A one-dimensional cluster A₂BC with contact forces

The real line holds two bosons A of mass 5, one particle B of mass 1 and one particle C of mass 3. H = Σpᵢ²/2mᵢ + Σgᵢⱼδ(xᵢ − xⱼ) over six pairs (ħ = 1), where g(AA) = −3, g(AB) = −1, g(AC) = −2 and g(BC) = 1. Is A₂BC stable, and where is the bottom E of its spectrum?

Decimal bounds, including those on the margin of stability, are rounded outwards (lower ones down, upper ones up). Percentages come from the printed bounds.

A pair of reduced mass μ has the cusp exp(−κ|x|), with κ = −μg: κ(AA) = 3 × 5/2 = 15/2, κ(AB) = 1 × 5/6 = 5/6, κ(AC) = 2 × 15/8 = 15/4 and κ(BC) = −1 × 3/4 = −3/4. So A₂ is bound at −½ × 15/2 × 3 = −45/4, AB is bound at −½ × 5/6 × 1 = −5/12 and AC is bound at −½ × 15/4 × 2 = −15/4.

Hall–Post: the internal kinetic energy is the sum of the pairs' relative ones with weights (mᵢ + mⱼ)/14, and each weight divides that pair's energy. Dropping the BC repulsion leaves E ≥ −(45/4)/(5/7) − 2 × (5/12)/(3/7) − 2 × (15/4)/(4/7) = −2219/72 ≥ −30.8195.

Barta: E is at least the least Hψ/ψ of any positive ψ. The product ψ of the six cusps cancels every δ, and decays in each gap at the rate a = Σκ of the pairs spanning it. With vᵢ = −∂ᵢ ln ψ/mᵢ, the six orderings up to reflection have
ordering | a | v | Hψ/ψ = −Σ½mv² | probability
AABC | 145/12, 55/6, 27/4 | −29/12, 7/12, 29/12, 9/4 | −4205/288 − 245/288 − 841/288 − 243/32 = −3739/144 | 0.0381
AACB | 145/12, 55/6, 11/12 | −29/12, 7/12, 11/4, 11/12 | −4205/288 − 245/288 − 363/32 − 121/288 = −3919/144 | 0.2806
ABAC | 145/12, 34/3, 27/4 | −29/12, 3/4, 11/12, 9/4 | −4205/288 − 9/32 − 605/288 − 243/32 = −3539/144 | 0.0308
ABCA | 145/12, 34/3, 145/12 | −29/12, 3/4, −1/4, 29/12 | −4205/288 − 9/32 − 3/32 − 4205/288 = −4259/144 | 0.0172
ACAB | 145/12, 34/3, 11/12 | −29/12, 1/4, 25/12, 11/12 | −4205/288 − 3/32 − 3125/288 − 121/288 = −3739/144 | 0.2270
BAAC | 11/12, 34/3, 27/4 | −11/12, −25/12, 11/12, 9/4 | −121/288 − 3125/288 − 605/288 − 243/32 = −3019/144 | 0.4063
The least value, in ABCA, proves E ≥ −4259/144 ≥ −29.5764. The probabilities go as 1/Πa, and averaging with their unrounded values gives E ≤ −24.3039.

The v need not be a gradient. Squaring ∂ᵢ + mᵢvᵢ proves E ≥ −max Σ½mv² whenever the separation speeds of two neighbours, before and after their exchange, add up to at least −2g: 6 for AA, 2 for AB, 4 for AC and −2 for BC. The optimum rounds to this, with v reversed and negated in mirror images.
ordering | v | Σ½mv²
AABC | −2.37, 0.63, 2.44, 2.09 | 24.56345
AACB | −2.34, 0.66, 2.5, 0.85 | 24.51425
ABAC | −2.36, 0.61, 0.8, 2.42 | 24.49465
ABCA | −2.22, 0.8, −0.2, 2.18 | 24.582
ACAB | −2.27, −0.06, 2.1, 1.08 | 24.49585
BAAC | −1.2, −2.17, 0.83, 2.62 | 24.5111
In BAAC, for instance, BA has −0.97 + 2.97 = 2 with ABAC, AA has 2 × 3 = 6 and AC has 1.79 + 2.21 = 4 with BACA. Hence E ≥ −24.582.

For an upper bound, let the rate in a gap depend freely on the two groups that it separates: a = 11.8 for A–ABC, 1 for B–A₂C, 7.4 for C–A₂B, 8.8 for A₂–BC and 11.6 for AB–AC.
ordering | probability | v | Σ½mv² | contacts Σga
AABC | 0.0413 | −2.36, 0.6, 1.4, 37/15 | 24.93 | −35.4 − 8.8 + 7.4 = −36.8
AACB | 0.3058 | −2.36, 0.6, 2.6, 1 | 25.46 | −35.4 − 17.6 + 1 = −52
ABAC | 0.0313 | −2.36, 0.2, 0.84, 37/15 | 24.83 | −11.8 − 11.6 − 14.8 = −38.2
ABCA | 0.0197 | −2.36, 0.2, −1/15, 2.36 | 27.87 | −11.8 + 11.6 − 23.6 = −23.8
ACAB | 0.2320 | −2.36, 1/15, 2.12, 1 | 25.67 | −23.6 − 23.2 − 1 = −47.8
BAAC | 0.3699 | −1, −2.12, 0.84, 37/15 | 22.63 | −1 − 34.8 − 14.8 = −50.6
The unrounded entries give E ≤ −24.4256, and sums of 3, 8 and 24 such functions, with identical particles told apart and then symmetrized, give −24.4469, −24.4661 and −24.4679 (0.68 s).

Against E ≤ −24.4679, relative gaps are 26% for Hall–Post, 21% for Barta and 0.18% for the unrounded v, whose bound is −24.5119 (10 ms). Dropping the BC repulsion lowers that to −25.600. Uncertified, the optimum's multipliers (and the trial state) give probability 0.339 (0.353) to BAAC, 0.324 (0.317) to AACB and 0.235 (0.233) to ACAB, the trial state's three likeliest orderings, while ⟨δ⟩ is 8.40 (8.38) for AA, 1.05 (1.01) for AB, 5.63 (5.65) for AC and 0.79 (0.82) for BC.

The same bound on the fragments gives thresholds of at least −23.9147 for B + A₂C, at least −12.8821 for C + A₂B, −45/4 for A₂ + BC, −25/6 for AB + AC and at least −3.7759 for A + ABC. So A₂BC is stable, by at least 0.5532, or about 2.3% of |E|.